Moment hierarchy for the transverse-field Ising ferromagnet on a 2/5-depleted body-centred cubic lattice, J = (−1, −0.6), h = 3

Spins 1/2 with Pauli matrices X, Y, Z sit on an infinite body-centred cubic lattice with 2/5 of its sites removed. Its 3D cell has three sites (A1, A2, B), and A2(0,−1,0) is A2 shifted by (0,−1,0) cells. Each cell's five bonds form two symmetry classes:
class 1, J₁ = −1: A1–A2, A1–A2(0,−1,0), A1–A2(−1,−1,0) (making sheets)
class 2, J₂ = −0.6: A1–B(0,0,1), A2–B (making three-site paths)
H = Σ J ZᵢZⱼ − h Σ Xᵢ counts each bond once, with h = 3. Bound the ground-state energy per site, e.

Bounds and proved ranges are rounded outwards (lower ends down, upper ends up), and a tiny safety margin can shift even round values. Gaps and percentages come from the printed numbers.

Let z₁, z₂ be the means of ⟨ZZ⟩ over each class and x(A), x(B) those of ⟨X⟩ over each letter's sites. Then e = −z₁ − 0.4 z₂ − 2x(A) − x(B). Squares give a first bound. Products are symmetrized, so that anticommuting strings cancel, and a string outside H is bounded by ±1.
Call A1 site 0 and A2, A2(0,−1,0), A2(−1,−1,0), B(0,0,1) sites 1 to 4, with T₁ = Z₀Z₁+Z₀Z₂+Z₀Z₃, T₂ = Z₀Z₄ and T₃ = X₀. For V = −1.12 + 0.17 T₁ + T₃,
  0 ≤ V² = 1.2544 − 0.3808 T₁ − 2.24 T₃ + 0.0289 T₁² + 0.34 T₁T₃ + T₃².
On average T₁ = 3z₁, T₃ = x(A), T₁² ≤ 9, T₁T₃ = 0 and T₃² = 1, so −1.1424 z₁ − 2.24 x(A) ≥ −2.5145.
Call B site 0 and A2, A1(0,0,−1) sites 1 to 2, with T₁ = Z₀Z₁+Z₀Z₂ and T₂ = X₀. For V = −1.08 + 0.2 T₁ + T₂,
  0 ≤ V² = 1.1664 − 0.432 T₁ − 2.16 T₂ + 0.04 T₁² + 0.4 T₁T₂ + T₂².
On average T₁ = 2z₂, T₂ = x(B), T₁² ≤ 4, T₁T₂ = 0 and T₂² = 1, so −0.864 z₂ − 2.16 x(B) ≥ −2.3264.
Multiplying by 0.8754 and 25/54 and adding gives e ≥ −3.27824 + R, with the remainder R = 0.00006 z₁ − 0.03911 x(A) (rounded away from zero). Since z₁ ≥ −1 and x(A) ≤ 1, R ≥ −0.03917. So e ≥ −3.3175.

Any state bounds e from above. These repeat a unit along the given cell vectors, perhaps with commuting or disjoint gates on top, so that interval arithmetic can evaluate them on the infinite lattice.
optimized unit | repeated by | e ≤
three unentangled spins | (1,0,0) (0,1,0) (0,0,1) | −3.0058
three spins with 5 commuting gates exp(−iθSᶻSᶻ), one a bond, in local axes | (1,0,0) (0,1,0) (0,0,1) | −3.0984
one 15-site cluster | (2,1,0) (1,−1,1) (0,1,1) | −3.0722
one 15-site cluster joined by one 4-site, three 3-site and one 2-site gate | (2,1,0) (1,−1,1) (0,1,1) | −3.1032

The matrix ⟨P†Q⟩ over any list of operators is positive semidefinite in every state. A ground state averaged over symmetries keeps its energy, so entries can be equated under translations and 12 point operations, and many vanish or coincide by spin symmetries and time reversal. Optimizing over the remaining entries, or moments, is a semidefinite program, whose dual certificate is verified in interval arithmetic. Lists are centred on A1 and B, with 1 included, and reach is the sum of an operator's sites' distances from the centre, in bonds. For example, with A1, A2, B(0,0,1), A2(0,−1,0) as sites 0 to 3, the matrix's real part includes
P \ Q | Z₀ | Z₁ | Z₂ | Z₃ | iY₀
Z₀ | 1 | z₁ | z₂ | z₁ | x(A)
Z₁ | z₁ | 1 | ⟨Z₁Z₂⟩ | ⟨Z₁Z₃⟩ | 0
Z₂ | z₂ | ⟨Z₁Z₂⟩ | 1 | ⟨Z₁Z₂⟩ | 0
Z₃ | z₁ | ⟨Z₁Z₃⟩ | ⟨Z₁Z₂⟩ | 1 | 0
iY₀ | x(A) | 0 | 0 | 0 | 1

rung | operators added (how many at each centre) | moments | e ≥ | relative gap to −3.1032 | uncertified z₁, z₂, x(A), x(B) | seconds
1 | X, Y, Z to reach 1 (15+9); H's own bond strings to reach 1 (4+2) | 21 | −3.1626 | 1.9% | 0.33, 0.19, 0.89, 0.97 | <0.1
2 | X, Y, Z to reach 2 (45+27); H's own bond strings to reach 5 (38+26) | 167 | −3.1188 | 0.50% | 0.24, 0.14, 0.92, 0.98 | 0.1
3 | other Pauli strings on bonds to reach 1 (32+16) | 266 | −3.1141 | 0.35% | 0.22, 0.13, 0.93, 0.98 | 0.2
4 | products of spins two steps apart to reach 2 (144+63) | 783 | −3.1129 | 0.31% | 0.21, 0.12, 0.93, 0.99 | 1
5 | three-spin products to reach 2 (162+27) | 1031 | −3.1127 | 0.31% | 0.21, 0.12, 0.93, 0.99 | 2
6 | X, Y, Z to reach 4 (216+171); other Pauli strings on bonds to reach 3 (112+64) | 4464 | −3.1070 | 0.12% | 0.18, 0.11, 0.95, 0.99 | 42
Three-spin products live on connected triples.

Starting from rung 5's −3.1127, each group of operators is either dropped or extended by one shell, and the extensions' gains were used to choose rung 6:
operators | e ≥ if dropped | next reach (how many) | moments | e ≥ if extended
X, Y, Z | −3.1129 | 3 (108+81) | 2001 | −3.1079
H's own bond strings | −3.1129 | 7 (86+68) | 1835 | −3.1126
other Pauli strings on bonds | −3.1128 | 3 (112+64) | 1956 | −3.1123
products of spins two steps apart | −3.1132 | not run | – | –
three-spin products | −3.1129 | 3 (432+189) | 2500 | −3.1121
Dropping products of spins two steps apart costs most, 0.0005 or 5.3% of that rung's gap. Of the extensions that were run, that of X, Y, Z gains most, 0.0048 or 51% of that rung's gap.

Rung 6 raises the −3.3175 worked out above to −3.1070, with a separate certificate that isn't printed. So −3.1070 ≤ e ≤ −3.1032, which is 0.0974 to 0.1012 below the unentangled state's −3.0058. Quantum Monte Carlo on 1152 sites at temperature 1/10 gives an uncertified −3.1074 ± 0.0009, which is 0.0004 below the lower bound, but within its error of it. Minimizing and maximizing a mean under rung 5 and e ≤ −3.1032 bounds it too.
symmetry-averaged mean | rung 6, uncertified | best trial state | proved range
z₁ | 0.183 | 0.167 | 0.134 to 0.298
z₂ | 0.107 | 0.100 | 0.044 to 0.202
x(A) | 0.947 | 0.953 | not run
x(B) | 0.988 | 0.990 | ≥ 0.959
ZZ on A1–B (2 steps) | 0.030 | not run | −0.012 to 0.128
ZZ on A1–A1(1,0,0) (2 steps) | 0.057 | not run | 0.014 to 0.212
ZZ on A1–A1(0,0,1) (3 steps) | 0.013 | not run | −0.157 to 0.238
ZZ on A1–A2(1,0,0) (3 steps) | 0.034 | not run | not run
ZZ on A1–A2(0,−1,−1) (4 steps) | 0.011 | not run | not run

At other values of h, rung 5 and a state with commuting gates, its repeating unit and angles chosen afresh for each row, give these bounds, beside the rung's uncertified means:
h | e ≥ | e ≤ | relative gap | z₁ | z₂ | x(A) | x(B) | ZZ on A1–B
0 | −1.4001 | −1.3999 | 0.014% | 1.00 | 1.00 | 0.00 | 0.00 | 1.00
1 | −1.6195 | −1.6186 | 0.056% | 0.91 | 0.72 | 0.30 | 0.66 | 0.71
2 | −2.2210 | −2.2021 | 0.86% | 0.54 | 0.32 | 0.71 | 0.92 | 0.27
4 | −4.0803 | −4.0753 | 0.12% | 0.14 | 0.08 | 0.97 | 0.99 | 0.02
5 | −5.0632 | −5.0608 | 0.047% | 0.10 | 0.06 | 0.98 | 1.00 | 0.01
7 | −7.0447 | −7.0438 | 0.013% | 0.07 | 0.04 | 0.99 | 1.00 | 0.01